Bound states of a waveguide dead end with one lead

· · · A · · ·
· · B C · · ·
D · E · · ↑ ·
F G H I J K L
· M · · N · ·
· O · · · · ·

The lettered columns are 3, 5, 4, 5, 3, 4 and 3 wide, and the rows, from the top, 5, 4, 3, 3, 5 and 4 high. The arrow continues its row or column to infinity. With hard walls, bound the eigenvalues λₙ of −∇² below the continuum.

Bounds are rounded outwards (lower ones down, upper ones up). Gaps and binding energies come from the printed numbers.

The lead is 4 wide, so the continuum's edge is π²/16 = 0.6168503. Cutting off the lead and separating these pieces, with Neumann conditions on all sides that aren't entirely wall, can only lower any level that lies below the edge:

piece | size | hard on | levels/π²
AC | 5×9 | right, bottom, top | (1/10)² + (1/9)² = 181/8100; (1/10)² + (2/9)² = 481/8100; too high: (3/10)² + (1/9)² = 829/8100
B | 4×4 | left, top | (1/8)² + (1/8)² = 1/32; too high: (1/8)² + (3/8)² = 5/32
DF | 3×6 | left, bottom, top | (1/6)² + (1/6)² = 1/18; too high: (1/6)² + (1/3)² = 5/36
E | 4×3 | left, right | too high: (1/4)² + 0 = 1/16
G | 5×3 | top | 0 + (1/6)² = 1/36; too high: (1/5)² + (1/6)² = 61/900
H | 4×3 | bottom | 0 + (1/6)² = 1/36; too high: (1/4)² + (1/6)² = 13/144
I | 5×3 | bottom, top | too high: 0 + (1/3)² = 1/9
J | 3×3 | top | 0 + (1/6)² = 1/36; too high: (1/3)² + (1/6)² = 5/36
KL | 7×3 | right, bottom | (1/14)² + (1/6)² = 29/882; too high: (3/14)² + (1/6)² = 65/882
MO | 5×9 | left, right, bottom | (1/5)² + (1/18)² = 349/8100; too high: (1/5)² + (1/6)² = 61/900
N | 3×5 | left, right, bottom | too high: (1/3)² + (1/10)² = 109/900

With nine values below 1/16, at most nine levels lie there. Hard walls around AC (5×9, with 106/2025) and GMO (5×12, with 169/3600) prove at least two.

Cut each lead off. A hard wall at the cut raises the levels. A Robin wall with the coefficient κ = √(t − ε), where t is that lead's threshold, can only lower any level that lies below the energy ε. With ε at the edge, finite elements (Lehmann–Goerisch from below, Ritz from above) bracket the count:

lead kept, in widths | Robin levels ≥ | hard levels ≤ | count | time
0 | 0.4436, 0.4474, 0.5791, 0.5939, 0.6269 | 0.4437, 0.4475, 0.5941, 0.6271 | 3 to 4 | 0.6 s
1/2 | 0.4436, 0.4474, 0.5939, 0.6054, 0.6269 | 0.4437, 0.4475, 0.5941, 0.6271 | 3 to 4 | 0.6 s
3/2 | 0.4436, 0.4474, 0.5939, 0.6107, 0.6269 | 0.4437, 0.4475, 0.5941, 0.6271 | 3 to 4 | 0.7 s

Putting ε at each level gives the lower bounds below, and trial tails that decay at the rate κ give the upper ones. Binding is the edge minus the upper bound.

n | κ | lower | upper | binding/edge | gap/binding
1 | 0.416 | 0.443688 | 0.443692 | 28.1% | 0.0023%
2 | 0.4115 | 0.447474 | 0.447479 | 27.5% | 0.0030%
3 | 0.151 | 0.594010 | 0.594024 | 3.70% | 0.061%
4 | 0.0429 | 0.614988 | 0.615007 | 0.30% | 1.0%

So exactly four levels lie below the edge, and the hard walls miss one. The maps give the trial probabilities in percent (uncertified), with the sign of ψ, or ± where both signs matter.

n = 1, with under 1% in the lead:
 ·  ·  ·  4  ·  ·  ·
 ·  ·  2  6  ·  ·  ·
<1  ·  1  ·  ·  ·  ·
<1 16  1 <1 <1 <1 <1
 · 58  ·  · <1  ·  ·
 · 12  ·  ·  ·  ·  ·

n = 2, with under 1% in the lead:
  ·   ·   · +31   ·   ·   ·
  ·   · +11 +44   ·   ·   ·
 <1   ·  +1   ·   ·   ·   ·
 <1  −2  <1  <1  <1  <1  <1
  ·  −9   ·   ·  <1   ·   ·
  ·  −2   ·   ·   ·   ·   ·

n = 3, with under 1% in the lead:
  ·   ·   · −10   ·   ·   ·
  ·   · +17  ±3   ·   ·   ·
 <1   · +22   ·   ·   ·   ·
 <1  +9 +17  +1  <1  <1  <1
  ·  ±9   ·   ·  <1   ·   ·
  · −12   ·   ·   ·   ·   ·

n = 4, with 84% in the lead:
  ·   ·   ·  <1   ·   ·   ·
  ·   ·  <1  <1   ·   ·   ·
 <1   ·  <1   ·   ·   ·   ·
 <1  <1  <1  <1  +2 +14  <1
  ·  <1   ·   ·  <1   ·   ·
  ·  <1   ·   ·   ·   ·   ·